Heat-bath dynamics of the paths of a 4-state Markov chain

A doubly infinite sequence of the letters a, b, c, d is a stationary Markov chain, whose transition matrix is [[3,1,0,0], [2,1,0,1], [1,2,0,1], [0,1,2,1]]/4. At rate 1 each site is redrawn given all the others. Bound the generator's gap Δ in equilibrium.

All bounds are rounded outwards (lower ones down, upper ones up). The percentage width comes from the printed bounds, as does the percentage after “at least”, which is rounded down.

Minus the generator is H = Σhᵢ, with projectors hᵢ = 1 − (conditional average over site i). In each context, with a dot for that site, the odds of a:b:c:d are
9:2:0:0 in a·a
3:1:0:0 in a·b b·a
2:1:0:1 in b·b
0:1:0:1 in b·d
3:4:0:0 in c·a
1:2:0:1 in c·b
0:2:0:1 in c·d
0:1:1:0 in d·a
0:1:4:1 in d·b
0:1:2:1 in d·d
Elsewhere its value is forced.
The moves connect all fillings of 3 or more sites, so only constants are invariant.

H² is H plus anticommutators, and only nearby ones can be negative. They obey {hᵢ,hⱼ} ≥ −c(hᵢ + hⱼ), with c the largest canonical correlation below 1 between the two sites, given the rest. The leading cases, one for each nonzero value:
context | joint weights | c²
a··d | [[0,3,0,0], [0,1,0,1], [0,0,0,0], [0,0,0,0]] | 3²/(3·2·4·1) = 3/8
b··a | [[9,2,0,0], [3,1,0,0], [0,0,0,0], [0,1,1,0]] | 1408x² − 816x + 3 = 0, x = 0.576
b··b | [[6,2,0,0], [2,1,0,1], [0,0,0,0], [0,1,4,1]] | 768x² − 608x + 47 = 0, x = (19 + 2√55)/48
b··d | [[0,2,0,0], [0,1,0,1], [0,0,0,0], [0,1,2,1]] | 16x² − 9x + 1 = 0, x = (9 + √17)/32
c··a | [[9,2,0,0], [12,4,0,0], [0,0,0,0], [0,2,2,0]] | 1232x² − 708x + 3 = 0, x = 0.570
c··b | [[3,1,0,0], [4,2,0,2], [0,0,0,0], [0,1,4,1]] | 1008x² − 731x + 47 = 0, x = 0.654
c··d | [[0,1,0,0], [0,2,0,2], [0,0,0,0], [0,1,2,1]] | 48x² − 23x + 2 = 0, x = (23 + √145)/96
d··a | [[0,0,0,0], [3,1,0,0], [3,4,0,0], [0,1,1,0]] | 672x² − 400x + 27 = 0, x = 0.518
d··b | [[0,0,0,0], [2,1,0,1], [2,4,0,2], [0,1,4,1]] | 1152x² − 776x + 47 = 0, x = 0.606
d··d | [[0,0,0,0], [0,1,0,1], [0,4,0,2], [0,1,2,1]] | 144x² − 61x + 1 = 0, x = 0.407
So c ≤ 0.84: H² ≥ (1 − 2c)H has coefficient −17/25 and fails.

The transfer matrix on a, b, c, d is [[3,1,0,0], [2,1,0,1], [1,2,0,1], [0,1,2,1]]/4. From (x − 1)(32x³ − 8x² − 4x − 1) = 0 its top eigenvalue is 1, with left vector (11, 5, 1, 2) and right (1, 1, 1, 1). So P(aa) = 33/76, P(ab) = 11/76, P(ba) = 5/38, P(bb) = 5/76, P(bd) = 5/76, P(ca) = 1/76, P(cb) = 1/38, P(cd) = 1/76, P(db) = 1/38, P(dc) = 1/19, P(dd) = 1/38.

Upper bounds. A test function Σₓe^(ikx)uₓ gives Δ ≤ f/S, its Dirichlet form over its variance, per site. Below, [w] is 1 where the string w occurs and 0 elsewhere. For u = [a] − [d] at k = 0, f sums probability × rate × |change|² over one direction of each move that contributes: a(b→a)a 11/152 × 9/11 × 1; a(b→a)b 11/304 × 3/4 × 1; b(b→a)a 5/152 × 3/4 × 1; b(b→a)b 5/304 × 1/2 × 1; b(d→a)b 5/304 × 1/2 × 4; b(d→b)b 5/304 × 1/4 × 1; b(d→b)d 5/304 × 1/2 × 1; c(b→a)a 1/76 × 3/7 × 1; c(b→a)b 1/152 × 1/4 × 1; c(d→a)b 1/304 × 1/4 × 4; c(d→b)b 1/304 × 1/2 × 1; c(d→b)d 1/304 × 2/3 × 1; d(d→b)b 1/152 × 1/6 × 1; d(d→b)d 1/152 × 1/4 × 1; d(d→c)b 1/152 × 2/3 × 1; d(d→c)d 1/152 × 1/2 × 1. S is the Fourier sum of the covariances at all distances. The best few distinct bounds from each length of string, with k the best multiple of π/2 or π/3 for each u:
u | mean | covariance at distance 0, 1, … | k | S | f | Δ ≤
[a] | 11/19 | 88/361, 143/1444, 363/5776 | 0 | 264/361 | 577/4256 | 0.186
[d] | 2/19 | 34/361, 11/722, 11/722 | 0 | 70/361 | 65/1824 | 0.184
[a] − [c] | 10/19 | 128/361, 52/361, 151/1444 | 0 | 400/361 | 0.158 | 0.143
[a] − [d] | 9/19 | 166/361, 341/1444, 397/2888 | 0 | 566/361 | 0.189 | 0.121
[bd] | 5/76 | 355/5776, −25/5776, −5/23104 | 0 | 335/5776 | 71/3648 | 0.336
[dc] | 1/19 | 18/361, −1/361, 11/2888 | 0 | 22/361 | 5/228 | 95/264
Optimizing u on 2, 3, 4, 5 sites (7, 19, 52, 142 parameters, 0.1 s) gives Δ ≤ 0.0728, 0.0660, 0.0655, 0.0655 at k = 0.

Lower bounds. Let εₘ be the least nonzero level of m consecutive terms with the worst fixed boundary. Terms more than 1 apart commute, so their products are ≥ 0, and ‖h‖ ≤ 1. Squaring the block and adding its translates, as Knabe did, then gives Δ ≥ (mεₘ − 1)/(m − 1), which no length below makes positive. A semidefinite program also finds a γ for which H² − γH splits into positive m-term pieces and positive distant products, so Δ ≥ γ.
m | largest matrix | εₘ ≥ | that boundary | unknowns in the program | γ | seconds
2 | 9 | 0.1604 | b…b | 19 | fails (≈ −0.21) | 0.05
3 | 25 | 0.1154 | b…b | 212 | 0.0345 | 0.2
4 | 69 | 0.0969 | b…b | 1779 | 0.0594 | 2
5 | 189 | 0.0883 | b…b | – | not run | 0.1

So 0.0594 ≤ Δ ≤ 0.0655, a width of 9.3% of the upper bound. The level ε₅ exceeds Δ by at least 34%.